Free energy of the spin-½ Heisenberg antiferromagnet in a field on the stacked Lieb lattice with two types of bond at T = 4

The infinite stacked Lieb lattice has sites A, B and C in each cell (x,y,z). With a bare letter meaning cell 0, the bonds of type 1 are the translates of A–B, A–B(−1,0,0), A–C and A–C(0,−1,0); those of type 2 are the translates of A–A(0,0,1), B–B(0,0,1) and C–C(0,0,1). Each site has Pauli matrices σ = (X, Y, Z), and H is the sum of σᵢ·σⱼ over bonds of type 1, (1/2) σᵢ·σⱼ over bonds of type 2 and −Zᵢ over sites. Bound f = −T ln tr e^(−H/T) per site.

Bounds are rounded outwards (lower ones down, upper ones up). Gaps and their scale Δ come from the printed numbers, and Δ is rounded up.

Cover the lattice with copies of a tile of N sites. The product of their Gibbs states gives Nf ≤ −T ln tr e^(−H_tile/T) + ⟨cut bonds⟩ (Gibbs–Bogoliubov).

The tile 1 = A, 2 = B, 3 = C has these levels, with Sᶻ = ΣZᵢ/2.
total spin 1/2: −4, 0
total spin 3/2: 2
These are without the field, which adds −2 Sᶻ.
The trace is e^(5/4) + e^(3/4) + 2e^(1/4) + 2e^(−1/4) + e^(−3/4) + e^(−5/4) ≈ 10.492, and the cut bonds add 0.0849, so f ≤ −3.1058.

The tile 1 = C(0,−1,0), 2 = A, 3 = B, 4 = C, 5 = A(0,1,0), 6 = B(0,1,0), repeated by (1,0,0), (0,2,0) and (0,0,1), has these levels.
total spin 0: the characteristic polynomial has the factor E³ + 9E² − E − 89, and the levels are −7.585, −3 − 2√3, −4.205, −3 + 2√3, 2.790
total spin 1: the characteristic polynomial has the factor E⁵ + 7E⁴ − 26E³ − 86E² + 89E + 207, and the levels are −8.751, −5, −1 − 2√2, −2.335, −1.458, −1, −1 + 2√2, 1.913, 3.632
total spin 2: the characteristic polynomial has the factor E³ − 3E² − 13E + 31, and the levels are −3.429, −1, 2.078, 3, 4.350
total spin 3: 5
These are without the field, which adds −2 Sᶻ.
With them unrounded, the trace is e^(2.69) + e^(2.19) + e^(1.90) + e^(1.86) + e^(7/4) + … ≈ 120.05, and the cut bonds add 0.1409, so f ≤ −3.1684.

These are the bounds from the tiles found to keep the most squared coupling, with times that leave out that search.
N | bonds kept | f ≤ | time
3 | 2 of 7 | −3.1058 | 0.01 s
6 | 5 of 14 | −3.1684 | 0.02 s
9 | 8 of 21 | −3.1896 | 0.08 s
12 | 12 of 28 | −3.2292 | 3 s

Now order the sites by z, then y, then x, then letter. Give each a shield, a few earlier sites, and let h be its bonds to earlier sites plus its field. By strong subadditivity, f is at least the mean over sites of ⟨h⟩ − T[S(site and shield) − S(shield)]. Each term alone is at least −T ln λmax(R), where R is e^(−h/T) traced over the site.
A has the earlier neighbours B(−1,0,0), C(0,−1,0), A(0,0,−1), and R has eigenvalues 2.049, 2.181, 2.261, 2.534, 2.597, 2.789, 3.046, 3.296. Its shield then grows by C(0,0,−1), B(0,0,−1).
B has the earlier neighbours A, B(0,0,−1), and R has eigenvalues 2.108, 2.210, 2.438, 2.637. Its shield then grows by C(1,−1,0), A(1,0,−1), C(1,0,−1).
C has the earlier neighbours A, C(0,0,−1), and R has eigenvalues 2.108, 2.210, 2.438, 2.637. Its shield then grows by A(0,1,−1), C(0,1,−1), B(0,1,−1).
So −(4/3) ln(3.296 × 2.637 × 2.637) gives f ≥ −4.18. The Markov entropy decomposition instead minimizes that mean over density matrices that agree wherever their images under H's symmetries overlap, with shields grown to k sites. Its gap to the best tiling's f ≤ −3.2292 is given relative to Δ = 0.739, the most that the best lower bound lets f lie below −T ln 2.
k | unknown averages | f ≥ | gap/Δ | time
2 | 34 | −3.6889 | 62% | 0.3 s
3 | 76 | −3.5527 | 44% | 0.3 s
4 | 327 | −3.5240 | 40% | 1 s
5 | 1017 | −3.5114 | 38% | 8 s

These are some uncertified averages in the density matrices that attain those bounds.
average | k = 2 | k = 3 | k = 5
⟨XX⟩ on A, B | −0.332 | −0.315 | −0.301
⟨ZZ⟩ on A, B | −0.318 | −0.301 | −0.288
⟨XX⟩ on A, A(0,0,1) | −0.280 | −0.205 | −0.158
⟨ZZ⟩ on A, A(0,0,1) | −0.269 | −0.201 | −0.152
⟨XX⟩ on B, B(0,0,1) | −0.246 | −0.187 | −0.146
⟨ZZ⟩ on B, B(0,0,1) | −0.220 | −0.160 | −0.121
⟨Z⟩ on A | 0.047 | 0.045 | 0.043
⟨Z⟩ on B | 0.127 | 0.136 | 0.140
⟨ZZ⟩ on B(−1,0,0), C(0,−1,0) | 0.333 | 0.153 | 0.134

With translations as the only lattice symmetry, k = 3 gives −3.6066. For comparison, the high-temperature series −T ln 2 − (23/8)T⁻¹ + (3/8)T⁻² − (97/192)T⁻³ is no bound. It is set beside the bounds on f here.
T | k = 3 ≥ | tiles ≤ | series
16 | −11.271 | −11.212 | −11.269
8 | −5.915 | −5.784 | −5.900
4 | −3.553 | −3.229 | −3.476
2 | −2.929 | −2.182 | −2.793
1 | −3.018 | −1.864 | −3.698